A Delsarte–Yudin test of the axes through a regular simplex with 10 vertices as a ground state of −ln r on ℝP⁸

N = 10 undirected axes in ℝ⁹ act as classical particles. Two at an angle θ have the distance r = sin θ. The energy E sums −ln r over all 45 pairs, and E₀ is its minimum. The candidate is the axes through the vectors in ℝ¹⁰ with 1 entry 9 and 9 entries −1, normalized, in the hyperplane of zero sum.

Bounds are rounded outwards (lower ones down, upper ones up).

Each has squared length 90. Moving j of the positive entries, in C(1, j) C(9, j) ways, lowers the dot product by 100j, so the inner product of the unit vectors is 1 − (10/9)j. For axes these inner products are squared.

With t = cos²θ, a pair has f(t) = −½ ln(1 − t). The zonal polynomials of ℝP⁸ are P₁ = (9t − 1)/8, P₂ = (143t² − 66t + 3)/80, P₃ = (221t³ − 195t² + 39t − 1)/64, … Decimals are calculated from unrounded values, and then rounded.
t | partners n | f | P₁ | P₂ | P₃
1/81 | 9 | 0.00621126 | −1/9 | 181/6561 | −4549/531441
So E/N = ½ Σ n f = 0.02795067. The candidate's structure factors S_k = 1 + Σ n P_k are S₁ = 0, S₂ = 910/729, S₃ = 54500/59049, so it's a 1-design. Any configuration's S_k are sums of squares, and for h = Σ c_k P_k,
2E/N = 10c₀ − h(1) + Σ n (f − h) + Σ_(k≥1) c_k S_k.
A bound needs h ≤ f and c₁, c₂, … ≥ 0.

Equality needs h to touch f at the candidate's value of t, tangentially. That takes degree 1, which the design's strength covers. At t = 1/81, f = 0.00621126 and f′ = 0.50625, so the tangent is h = 0.05621126 + 0.45 P₁. The slack f − h = (t − 1/81)² f⁽²⁾(ξ)/2 is nonnegative, like every derivative of f.

Hence E₀/N ≥ (10c₀ − h(1))/2 ≈ (10 × 0.05621126 − 0.5062113)/2. Both slack sums vanish exactly on the candidate, so it is a ground state, and 0.027950 ≤ E₀/N ≤ 0.027951. Newton's products have no negative coefficient on P₁, P₂, …, so the proof works for every f with nonnegative derivatives: the candidate is universally optimal in Cohn and Kumar's sense.